Bounds on the magnetization curve of the mixed-spin (1/2, 1) Heisenberg antiferromagnet on a partly triangle-decorated deltoidal trihexagonal lattice, J = (1, 1, 1, 1)

Spins 1/2 (A, C and D sites) and 1 (B sites) sit on the infinite deltoidal trihexagonal lattice with an extra site joined to both ends of each bond of one kind. Its 2D cell has twelve sites (A, B1 to B3, C1, C2, D1 to D6), and B1(1,−1) is B1 shifted by (1,−1) cells. Each cell's 24 bonds form four symmetry classes:
class 1, J₁ = 1: A–B1, A–B1(1,−1), A–B2, A–B2(1,0), A–B3, A–B3(0,−1) (original bonds, making a connected net)
class 2, J₂ = 1: B1–D1, B1–D2(−1,1), B2–D5, B2–D6, B3–D3, B3–D4(0,1) (making three-site paths)
class 3, J₃ = 1: A–D1, A–D2, A–D3, A–D4, A–D5, A–D6(1,0) (making six-arm stars)
class 4, J₄ = 1: B1–C1, B1–C2, B2–C1, B2–C2(0,−1), B3–C1(1,0), B3–C2 (original bonds, making a connected net)
H = Σ J Sᵢ·Sⱼ − h Σ Sᶻᵢ counts each bond once, with ħ = 1. Bound the ground-state energy per site e at every h ≥ 0, and the field h* at which all spins become polarized.

Decimal bounds and ranges are rounded outwards (lower ends down, upper ends up). Gaps come from the rounded bounds.

Let c₁, c₂, c₃, c₄ be the mean of ⟨S·S⟩ over each class, and m that of ⟨Sᶻ⟩, which by site letter is m = (1/12)m(A) + (1/4)m(B) + (1/6)m(C) + (1/2)m(D). Then e = (1/2)c₁ + (1/2)c₂ + (1/2)c₃ + (1/2)c₄ − hm. A piece with total spin T has Tᶻ ≤ T, so any rising line under its levels, plotted against T, is an operator inequality in Tᶻ. Averaged over the piece's symmetry copies, it holds for these means in any state. S₁, S₂, … are a piece's spins as listed, and a sum of spins shares its letter with its quantum number.

The bond A–B1 has levels −1, 1/2 at T = 1/2, 3/2, so c₁ ≥ max[−1, (3/2)m(A) + (3/2)m(B) − 7/4].
The bond D1–B1 likewise gives c₂ ≥ max[−1, (3/2)m(B) + (3/2)m(D) − 7/4].
The bond A–D1 has levels −3/4, 1/4 at T = 0, 1, so c₃ ≥ max[−3/4, m(A) + m(D) − 3/4].
The bond C1–B1 likewise gives c₄ ≥ max[−1, (3/2)m(B) + (3/2)m(C) − 7/4].
(a) On the triangle {A, D1, B1}, T = S₁+S₂+S₃ gives S₁·S₂ + S₁·S₃ + S₂·S₃ = (1/2)T(T+1) − 7/4. Its lowest level for each T is −7/4, −3/4, 5/4 at T = 0, 1, 2, and Tᶻ averages to m(A) + m(B) + m(D). So
  c₁ + c₂ + c₃ ≥ max[−7/4, m(A) + m(B) + m(D) − 7/4, 2m(A) + 2m(B) + 2m(D) − 11/4].
(b) On the bow tie {A, D1, B1, D5, B2}, K = S₂+S₃, L = S₄+S₅, M = K+L and T = S₁+M give 3S₁·M + S₄·S₅ + S₂·S₃ = (3/2)T(T+1) − (3/2)M(M+1) + (1/2)L(L+1) + (1/2)K(K+1) − 31/8. Its lowest level for each T is −5, −5, −5, 11/2 at T = 1/2, 3/2, 5/2, 7/2, and Tᶻ averages to m(A) + 2m(B) + 2m(D). So
  6c₁ + 2c₂ + 6c₃ ≥ max[−5, (21/2)m(A) + 21m(B) + 21m(D) − 125/4].
(c) On the four-arm star {B1, C1, C2, D1, D2(−1,1)}, K = S₂+S₃+S₄+S₅ and T = S₁+K give S₁·K = (1/2)T(T+1) − (1/2)K(K+1) − 1. Its lowest level for each T is −2, −3, −1, 2 at T = 0, 1, 2, 3, and Tᶻ averages to m(B) + 2m(C) + 2m(D). So
  2c₂ + 2c₄ ≥ max[−3, 2m(B) + 4m(C) + 4m(D) − 5, 3m(B) + 6m(C) + 6m(D) − 7].
(d) On the three-arm star {C1, B1, B2, B3(−1,0)}, K = S₂+S₃+S₄ and T = S₁+K give S₁·K = (1/2)T(T+1) − (1/2)K(K+1) − 3/8. Its lowest level for each T is −1, −3/2, −2, 3/2 at T = 1/2, 3/2, 5/2, 7/2, and Tᶻ averages to 3m(B) + m(C). So
  3c₄ ≥ max[−2, (21/2)m(B) + (7/2)m(C) − 43/4].

Minimizing e under these, with c₁ ≤ 1/2, c₂ ≤ 1/2, c₃ ≤ 1/4, c₄ ≤ 1/2, |m(A)| ≤ 1/2, |m(B)| ≤ 1, |m(C)| ≤ 1/2 and |m(D)| ≤ 1/2, gives a broken line:
h | optimal c₁, c₂, c₃, c₄ | optimal m(A), m(B), m(C), m(D) | e ≥
0 to 12/7 | −1/18, −5/6, −1/2, −2/3 | −1/4, 1/9, −1/18, 1/2 | −37/36 − (107/432)h
12/7 to 51/11 | −29/90, −1/30, −1/2, −2/3 | −1/4, 29/45, 7/90, 1/2 | −137/180 − (871/2160)h
51/11 to 24/5 | −1/3, 0, −1/2, −1/2 | −1/4, 2/3, 1/6, 1/2 | −2/3 − (61/144)h
24/5 to 16/3 | −3/8, 1/8, −1/2, −1/4 | −1/4, 3/4, 1/4, 1/2 | −1/2 − (11/24)h
16/3 to 7 | −3/8, 3/8, −7/12, 1/4 | −1/3, 11/12, 5/12, 1/2 | −1/6 − (25/48)h
7 to 9 | −1/2, 1/2, −1/2, 5/16 | −1/4, 7/8, 1/2, 1/2 | −3/32 − (17/32)h
9 to 21/2 | −1/4, 1/2, −3/4, 1/2 | −1/2, 1, 1/2, 1/2 | −(13/24)h
above 21/2 | 1/2, 1/2, 1/4, 1/2 | 1/2, 1, 1/2, 1/2 | 7/8 − (5/8)h
As e is concave in h, and its slope is at least −5/8, only the corners need proof, each by a positive combination of the inequalities. For example:
  h = 0: e = (1/6)(3c₁ + c₂ + 3c₃) + (1/3)(c₂ + c₄) + (1/6)c₄ ≥ −5/12 − 1/2 − 1/9 = −37/36
  h = 16/3: e = (65/36)(−m(D)) + (5/108)(2c₂ − 3m(B) − 3m(D)) + (11/54)(2c₄ − 3m(B) − 3m(C)) + (2/9)(c₁ + c₂ + c₃ − 2m(A) − 2m(B) − 2m(D)) + (5/54)(3c₁ + c₂ + 3c₃) + (5/108)(2c₂ + 2c₄ − 3m(B) − 6m(C) − 6m(D)) ≥ −65/72 − 35/216 − 77/108 − 11/18 − 25/108 − 35/108 = −53/18
  h = 21/2: e = (5/8)(−m(C)) + (21/8)(−m(D)) + (1/24)(2c₂ − 3m(B) − 3m(D)) + (1/8)(2c₄ − 3m(B) − 3m(C)) + (1/24)(12c₁ + 4c₂ + 12c₃ − 21m(A) − 42m(B) − 42m(D)) + (1/8)(2c₂ + 2c₄ − 3m(B) − 6m(C) − 6m(D)) ≥ −5/16 − 21/16 − 7/48 − 7/16 − 125/48 − 7/8 = −91/16

Trial states give upper bounds. In the cone state the spins have azimuth 0° at A, 180° at B1, 180° at B2, 180° at B3, 0° at C1, 0° at C2, 0° at D1, 0° at D2, 0° at D3, 0° at D4, 0° at D5, 0° at D6 in every cell, and one polar angle θ. So e ≤ −(5/8) sin²θ + (7/8) cos²θ − (5/8)h cos θ, which is least at cos θ = (5/24)h, up to 1.
State 1 has A and C1 down and the rest up: c₁ = −1/2, c₂ = 1/2, c₃ = −1/4, c₄ = 0 and m = 11/24, so e ≤ −1/8 − (11/24)h.
State 2 has A down and the rest up: c₁ = −1/2, c₂ = 1/2, c₃ = −1/4, c₄ = 1/2 and m = 13/24, so e ≤ 1/8 − (13/24)h.
State 3 has all spins up: c₁ = 1/2, c₂ = 1/2, c₃ = 1/4, c₄ = 1/2 and m = 5/8, so e ≤ 7/8 − (5/8)h.

The pieces are added one at a time below. Gaps are relative to 0.625, the size of the trial energy at h = 0. The last column is what the inequalities allow once e is at most the trial energy, before that is rounded.
h | e ≥ from bonds | with (a) | with (b) | with (c) | with (d) | e ≤ | gap | m over its saturated value
0 | −1.875 | −1.375 | −1.250 | −1.084 | −1.028 | −0.625 (cone) | 64% | ≤ 0.70
2 | −2.459 | −1.959 | −1.875 | −1.675 | −1.568 | −1.041 (state 1) | 84% | 0.01 to 0.88
4 | −3.042 | −2.542 | −2.500 | −2.400 | −2.375 | −2.041 (state 2) | 53% | 0.41 to 0.90
6 | −3.625 | −3.375 | −3.313 | −3.292 | −3.292 | −3.125 (state 2) | 27% | 0.62 to 0.92
8 | −4.709 | −4.459 | −4.382 | −4.344 | −4.344 | −4.208 (state 2) | 22% | 0.75 to 0.95
10 | −5.792 | −5.542 | −5.452 | −5.417 | −5.417 | −5.375 (state 3) | 6.7% | 0.83 to 1.00

Above h = 21/2 the lower bound equals the polarized state's energy, so h* ≤ 21/2. The cone is lower than that state up to h = 24/5. Small tilts εu, with u = 7, −1, −1, −1, 0, 0, 0, 0, 0, 0, 0, 0 on A, B1, B2, B3, C1, C2, D1, D2, D3, D4, D5, D6, do better. As Σ(uᵢ − uⱼ)² is 384, 6, 294 and 6 by class, they change a cell's energy by ε²/2 times hΣSᵢuᵢ² − ΣJSᵢSⱼ(uᵢ − uⱼ)² = (55/2)h − 543/2, which is negative for h < 543/55. So 9.872 ≤ h* ≤ 10.500.